Lower bounds from spin-reflection positivity for a C₁₀H₁₀ hydrocarbon with one square in the Hubbard model

The molecule is C₁₀H₁₀, with the SMILES C=CC1=CC(C=C)=C1C=C. Its 10 carbons, numbered in that order, have one π orbital each, and the 10 bonds are 1–2–…–7, 8–9–10, 3–8 and 5–8. The Hamiltonian is H = −t Σ hᵢⱼ + U Σ nᵢ↑nᵢ↓, where hᵢⱼ = Σσ (c†ᵢσ cⱼσ + h.c.) hops along a bond. Here t = 1 and U = 4, so energies are in units of t.

E(M) is the lowest energy of this finite lattice model with 10 π electrons and Sᶻ = M, that is, with total spin at least M. We certify these energies and the spin gap.

Bounds are rounded outwards (lower ones down, upper ones up), unless marked ≈. Differences and percentages come from the printed numbers, and errors marked < are rounded up.

Atoms 1, 3, 5, 7 and 9 form one sublattice, against five in the other, and we start from half the difference, M = 0. Exchange particles and holes for the down spins, with a sign on one sublattice. A state becomes a 252×252 matrix W, indexed by the occupations a of five up electrons and b of five down holes. H acts as L(W) = TW + WT + D∘W, where T is the spinless hopping, ∘ multiplies entries, and D(a, b) = 20 − 4a·b. The cross term is minus a Gram matrix.

Replacing a Hermitian W by |W| can't raise that term and changes no other, so some lowest state has W₀ ⪰ 0 (Lieb). If W ≻ 0 and L(W) ⪰ eW, then E(0) tr(W₀W) = tr(W₀L(W)) ≥ e tr(W₀W). This matrix form of Barta's bound needs only 252×252 factorizations for 63,504 amplitudes. The Hückel levels are ±2.397, ±1.414, ±1.267, ±0.807 and 0 (twice). W = 1 has L(W) = 2T, so the lowest five give e ≈ 2×(−5.885) = −11.770. The best determinant found gives −4.53214 and a converged Lanczos vector −5.53966. Errors below are measured from the latter, as shares of the correlation energy between the two, 1.00752.

The matrix exp(−βT) is a projected spin-density-wave state, and multiplying its entries by exp(−gD), a Gutzwiller factor, keeps it positive. With tr W² = 1 and δ = 10⁻⁷ added to the diagonal, the largest e and the Rayleigh quotient bracket E(0) (a dash is below −100):

β | g = 0 | g = 0.05 | g = 0.1 | g = 0.2 | g = 0.3
0.3 | [−7.1, −4.2] | [−7.7, −3.8] | [−8.2, −3.4] | [−9.2, −2.5] | [−9.9, −1.7]
0.5 | [−18, −4.83] | [−6.6, −4.80] | [−6.9, −4.54] | [−8.0, −3.6] | [−9.0, −2.7]
0.7 | [−52, −4.65] | [−14.3, −5.03] | [−6.22, −5.05] | [−7.3, −4.4] | [−8.4, −3.4]
1.5 | [–, −3.2] | [−45, −4.3] | [−17, −5.06] | [−7.2, −5.30] | [−7.6, −4.57]
3 | [–, −2.5] | [−60, −3.7] | [−27, −4.65] | [−13.7, −5.26] | [−10.6, −4.75]
10 | [–, −2.3] | [−85, −3.6] | [−56, −4.5] | [−31, −5.19] | [−22, −4.74]

The best lower bound here, at β = 0.7 and g = 0.1, errs by 68%, and the best upper bound, at β = 1.5 and g = 0.2, by 24%. Lanczos vectors grown from W = 1 needn't be positive, so δ is tuned for their lower bounds.

steps | least eigenvalue of W | δ | E(0) ≥ | error | E(0) ≤ | error
4 | −0.01 | 0.03 | −6.88 | 133% | −4.780 | 75%
8 | −0.007 | 0.1 | −7.16 | 161% | −5.431 | 11%
12 | −0.007 | 0.1 | −7.94 | 238% | −5.529 | 1.1%
16 | −6×10⁻⁵ | 0.001 | −6.05 | 51% | −5.53920 | 0.046%
24 | 8×10⁻⁵ | 3×10⁻⁵ | −5.623 | 8.3% | −5.53966 | <0.0010%

After 78 Lanczos steps, W's eigenvalues begin 0.537, 0.537, 0.213, 0.213 and 0.197. With δ = 10⁻⁹ it proves −5.53967 ≤ E(0) ≤ −5.53966, in 0.5 s. Other sectors go the same way.

M | size of W | free electrons | E(M) ≥ | E(M) ≤ | E(M) − E(M − 1)
0 | 252 | −11.770 | −5.5397 | −5.5396 | –
1 | 210 | −11.770 | −5.3603 | −5.3602 | [0.1793, 0.1795]
2 | 120 | −10.156 | −4.6415 | −4.6414 | [0.7187, 0.7189]
3 | 45 | −7.622 | −3.5363 | −3.5362 | [1.1051, 1.1053]
4 | 10 | −4.794 | −2.2587 | −2.2586 | [1.2775, 1.2777]
5 | 1 | 0.000 | 0.0000 | 0.0000 | [2.2586, 2.2587]

So the ground state is a singlet, and the lowest state of higher spin is 0.1793 to 0.1795 above it, against 0.000 for free electrons.